A donor with three different masses

The masses along x, y and z are 1, 1.25 and 5/3. In effective atomic units H = ½p_x² + 0.4p_y² + 0.3p_z² − 1/r. Enclose E, the lowest level with odd parity under x → −x, odd parity under y → −y and odd parity under z → −z, in the 3D continuum.

Bounds are rounded outwards (lower ones down, upper ones up), and each ε up to which W ≥ 0 is proved is rounded down. Gaps and percentages come from the printed numbers.

Lowering every inverse mass to 0.6 leaves a Coulomb level with n = 4, so E ≥ −1/(2·0.6·4²) ≥ −0.05209. The kinetic energy contains 0.3(p_x² + p_y² + p_z²), 0.1(p_x² + p_y²) and 0.1p_x². Each can take part of the charge, as a Coulomb problem in 3, 2 and 1 dimensions with n ≥ 4, 5/2 and 1. Shares in the ratio 9.6 : 1.25 : 0.2 give E ≥ −1/22.1 ≥ −0.04525. From above, the trial function r³ e^(−λr) with nℓ, abs(m) = 4f, 2 has ⟨H⟩ = 0.4λ² − 0.25λ, and λ = 0.31 gives E ≤ −0.03906.

To prove E ≥ ε, show that H − ε has no negative eigenvalue. For a share t of the kinetic energy, write H − ε = [t(p² + λ²)/2 − 1/r] + W. The bracket is diagonal in the Sturmians, which are Coulomb functions with the common exponent λ and ⟨1/r⟩ = 1. Its entries are tλn − 1, with n = radial nodes + ℓ + 1, so only the first few are negative. W is a sum of squares ‖Xψ‖². Projecting each Xψ on a few Sturmians can only lower it, and leaves a finite matrix (Bazley–Fox).

Take t = 0.6, λ = 0.37 and ε = −0.04108, so that W = 0.2p_x² + 0.1p_y² + 0.00001. Drop the last term, which is positive. Let c₁ to c₅ be ψ's coefficients on (nℓ, abs(m)) = (4f, 2), (5f, 2), (6f, 2), (6h, 4), (6h, 2). The bracket is nonnegative on all others, and on these it gives
  −0.112c₁² + 0.11c₂² + 0.332c₃² + 0.332c₄² + 0.332c₅².
Projected on n ≤ 5, the term in p_x² adds
  0.09303(c₁ + (5√2/44)c₂ − (1/11)c₃ − (7√15/44)c₄ + (7√5/44)c₅)²
  + 0.05045(c₂ + (√2/3)c₃ + (√30/30)c₄ − (√10/30)c₅)²
  + 0.03700(c₃)²
  + 0.03700(c₄)²
  + 0.03700(c₅)².
The term in p_y² adds
  0.04651(c₁ + (5√2/44)c₂ − (1/11)c₃ + (7√15/44)c₄ + (7√5/44)c₅)²
  + 0.02523(c₂ + (√2/3)c₃ − (√30/30)c₄ − (√10/30)c₅)²
  + 0.01850(c₃)²
  + 0.01850(c₄)²
  + 0.01850(c₅)².
The sum has the diagonal 0.0275, 0.189, 0.405, 0.443, 0.406. Eliminating c₅ down to c₁ gives the pivots 0.406, 0.443, 0.405, 0.186, 0.017. With no negative pivots, E ≥ −0.04108.

Now every square is projected on n ≤ N + 1. The upper bound is Rayleigh–Ritz's on n ≤ N, with its own λ, and both are checked in interval arithmetic.
N | functions | λ | t | lower | upper | gap/binding | seconds, given λ
4 | 1 | 0.4 | 0.499 | −0.03994 | −0.03900 | 0.024 | 0.05
5 | 2 | 0.35 | 0.59 | −0.03976 | −0.03906 | 0.018 | 0.07
6 | 5 | 0.4 | 0.49 | −0.039566 | −0.039537 | 7.3e-4 | 0.08
8 | 14 | 0.4 | 0.49 | −0.0395541 | −0.03955207 | 5.1e-5 | 0.08
10 | 30 | 0.5 | 0.31 | −0.039552498 | −0.039552397 | 2.6e-6 | 0.09
13 | 70 | 0.5 | 0.31 | −0.0395524435 | −0.0395524341 | 2.4e-7 | 0.1
The binding energy obeys 0.0395524341 ≤ −E ≤ 0.0395524435, and relative gaps use its lower end. The earlier lower bounds fall short of the best upper one by 32% (heaviest mass), 14% (split charge) and 3.9% (the worked projection).

At N = 8 and ε = −0.0395541, W = 0.255p_x² + 0.155p_y² + 0.055p_z² + 0.0003541. Without the term in p_x², the bound is −0.051; without p_y², the bound is −0.0462; without p_z², the bound is −0.0420.

At N = 8 and λ = 0.4, a small t leaves more Sturmians with tλn < 1, and a large t makes W ≥ 0 fail sooner:
t | 1/(tλ) | W ≥ 0 is proved up to ε = | lower
0.05 | 50.0 | −0.00400 | none found
0.1 | 25.0 | −0.00800 | none found
0.3 | 8.33 | −0.02400 | −0.0395565
0.49 | 5.10 | −0.03920 | −0.0395541
0.54 | 4.63 | −0.04320 | −0.04321

The best Ritz function's moments (uncertified), with the first trial's in brackets, are ⟨1/r⟩ ≈ 0.0791 (0.0775), ⟨x²⟩ ≈ 86.5 (78.0), ⟨y²⟩ ≈ 75.4 (78.0), ⟨z²⟩ ≈ 63.3 (78.0), ⟨p_x²⟩ ≈ 0.0291 (0.0320), ⟨p_y²⟩ ≈ 0.0331 (0.0320) and ⟨p_z²⟩ ≈ 0.0392 (0.0320). The weights of ℓ = 3, 5 and 7 are 0.9840, 0.0158 and 1.8e-4.

Other levels, bounded the same way:
sector | level | lower | upper | level − E ≥ | ≤
even in x, even in y, even in z | 1 | −0.634746 | −0.634688 | −0.595194 | −0.595135
even in x, even in y, odd in z | 1 | −0.176213 | −0.176195 | −0.136661 | −0.136642
even in x, odd in y, even in z | 1 | −0.157549 | −0.157539 | −0.117997 | −0.117986

Varying the mass along z:
mass along z | binding at least | at most
0.5 | 0.025868 | 0.025869
7/6 | 0.035373 | 0.035374
5/3 | 0.039552 | 0.039553
7/3 | 0.043499 | 0.043501